Moment hierarchy for a compass–Heisenberg-type model on the hexaboride net, K = (−1, −1, −1), J = −0.2

Spins 1/2 with Pauli matrices σ = (X, Y, Z) sit on the infinite hexaboride net (octahedra joined into a cubic array). Its 3D cell has six sites (A1 to A6), and A4(1,0,0) is A4 shifted by (1,0,0) cells. Each cell's 15 bonds form three symmetry classes:
class 1, K₁ = −1: x-bonds A1–A5, A1–A6, A2–A4, A2–A5, A3–A4, A3–A6 (making hexagons)
class 2, K₂ = −1: y-bonds A1–A2, A1–A3, A2–A3, A4–A5, A4–A6, A5–A6 (making triangles)
class 3, K₃ = −1: z-bonds A1–A4(1,0,0), A2–A6(0,0,1), A3–A5(0,1,0) (making dimers)
H = Σ K σᵞᵢσᵞⱼ + J Σ σᵢ·σⱼ counts each bond once, with J = −0.2. Here γ is the bond's own axis. Bound the ground-state energy per site, e.

Bounds and proved ranges are rounded outwards (lower ends down, upper ends up). Gaps and percentages come from the printed numbers.

Let k₁, k₂, k₃ be the means of ⟨σᵞσᵞ⟩ over each class and c₁, c₂, c₃ those of ⟨σ·σ⟩ over each class. Then e = −k₁ − k₂ − 0.5 k₃ − 0.2 c₁ − 0.2 c₂ − 0.1 c₃. One bond is diagonal in Bell states, with levels 1.6, 0.8, −1.2, −1.2. Term by term, e ≥ −(5/2) × 1.2 = −3.0000.

Any state bounds e from above. These repeat a unit along the given cell vectors, perhaps with commuting or disjoint gates on top, so that interval arithmetic can evaluate them on the infinite lattice.
optimized unit | repeated by | e ≤
six unentangled spins | (1,0,0) (0,1,0) (0,0,1) | −1.5 + 10⁻⁶
six spins with 15 commuting gates exp(−iθSᶻSᶻ), one a bond, in local axes | (1,0,0) (0,1,0) (0,0,1) | −1.6585
one 12-site cluster | (1,1,0) (1,0,1) (0,1,1) | −1.6502
one 12-site cluster joined by three 4-site gates | (1,1,0) (1,0,1) (0,1,1) | −1.6841

The matrix ⟨P†Q⟩ over any list of operators is positive semidefinite in every state. A ground state averaged over symmetries keeps its energy, so entries can be equated under translations and 12 point operations, and many vanish or coincide by spin symmetries and time reversal. Optimizing over the remaining entries, or moments, is a semidefinite program, whose dual certificate is verified in interval arithmetic. The list is centred on A1, with 1 included, and reach is the sum of an operator's sites' distances from the centre, in bonds. For example, with A1, A5, A2, A4(1,0,0) as sites 0 to 3, the matrix's real part includes
P \ Q | X₀ | X₁ | X₂ | iZ₀Y₂ | iZ₀Y₃
X₀ | 1 | k₁ | ⟨X₀X₂⟩ | k₂ | ⟨Y₀Y₃⟩
X₁ | k₁ | 1 | k₁ | 0 | 0
X₂ | ⟨X₀X₂⟩ | k₁ | 1 | −⟨Z₀Z₂⟩ | 0
iZ₀Y₂ | k₂ | 0 | −⟨Z₀Z₂⟩ | 1 | ⟨Y₂Y₃⟩
iZ₀Y₃ | ⟨Y₀Y₃⟩ | 0 | 0 | ⟨Y₂Y₃⟩ | 1

rung | operators added (how many) | moments | e ≥ | relative gap to −1.6841 | seconds
1 | X, Y, Z to reach 1 (18); H's own bond strings to reach 1 (15) | 18 | −1.8126 | 7.6% | <0.1
2 | X, Y, Z to reach 2 (45); H's own bond strings to reach 3 (63) | 426 | −1.8126 | 7.6% | 0.1
3 | other Pauli strings on bonds to reach 2 (54) | 465 | −1.7619 | 4.6% | 0.2
4 | products of spins two steps apart to reach 2 (135) | 1380 | −1.7460 | 3.7% | 1
5 | three-spin products to reach 2 (270) | 1380 | −1.7200 | 2.1% | 2
6 | H's own bond strings to reach 4 (75); other Pauli strings on bonds to reach 4 (150); products of spins two steps apart to reach 3 (207) | 4038 | −1.7142 | 1.8% | 19
Three-spin products live on connected triples.

Starting from rung 5's −1.7200, each group of operators is either dropped or extended by one shell, and the extensions' gains were used to choose rung 6:
operators | e ≥ if dropped | next reach (how many) | moments | e ≥ if extended
X, Y, Z | −1.7200 | 3 (111) | 3030 | −1.7174
H's own bond strings | −1.7272 | 4 (75) | 1710 | −1.7195
other Pauli strings on bonds | −1.7200 | 3 (126) | 2091 | −1.7157
products of spins two steps apart | −1.7262 | 3 (207) | 2055 | −1.7182
three-spin products | −1.7460 | not run | – | –
Dropping three-spin products costs most, 0.026 or 72% of that rung's gap. Of the extensions that were run, that of other Pauli strings on bonds gains most, 0.0043 or 12% of that rung's gap. Adding other Pauli strings on bonds gained 0.0507 at first, but none of that is lost by dropping them now.

Rung 6 raises the −3.0000 found by hand to −1.7142, with a separate certificate that isn't printed. So −1.7142 ≤ e ≤ −1.6841, which is 0.1841 to 0.2142 below the unentangled state's −1.5. Diagonalizing 12 sites with periods (1,0,0) (0,1,1) (0,1,−1) gives an uncertified −1.6965. Minimizing and maximizing a mean under rung 5 and e ≤ −1.6841 bounds it too.
symmetry-averaged mean | rung 6, uncertified | best trial state | proved range
k₁ | 0.610 | 0.772 | 0.252 to 0.884
k₂ | 0.554 | 0.383 | 0.237 to 0.868
k₃ | 0.201 | 0.160 | not run
c₁ | 0.926 | 0.918 | not run
c₂ | 0.955 | 0.968 | not run
c₃ | 0.732 | 0.723 | 0.216 to 0.968

At other values of J, rung 5 and a state with commuting gates, its repeating unit and angles chosen afresh for each row, give these bounds, beside some of the rung's uncertified means:
J | e ≥ | e ≤ | relative gap | c₁ | c₂ | c₃
−0.8 | −3.1397 | −3.0904 | 1.6% | 0.98 | 0.99 | 0.92
−0.6 | −2.6565 | −2.6055 | 2.0% | 0.97 | 0.98 | 0.90
−0.4 | −2.1808 | −2.1266 | 2.5% | 0.96 | 0.97 | 0.85
0 | −1.3056 | −1.2129 | 7.6% | 0.56 | 0.91 | 0.32
0.2 | −1.1725 | −1.1649 | 0.65% | −0.60 | 0.94 | −0.58
0.6 | −1.3073 | −1.3064 | 0.069% | −1.08 | 0.99 | −1.11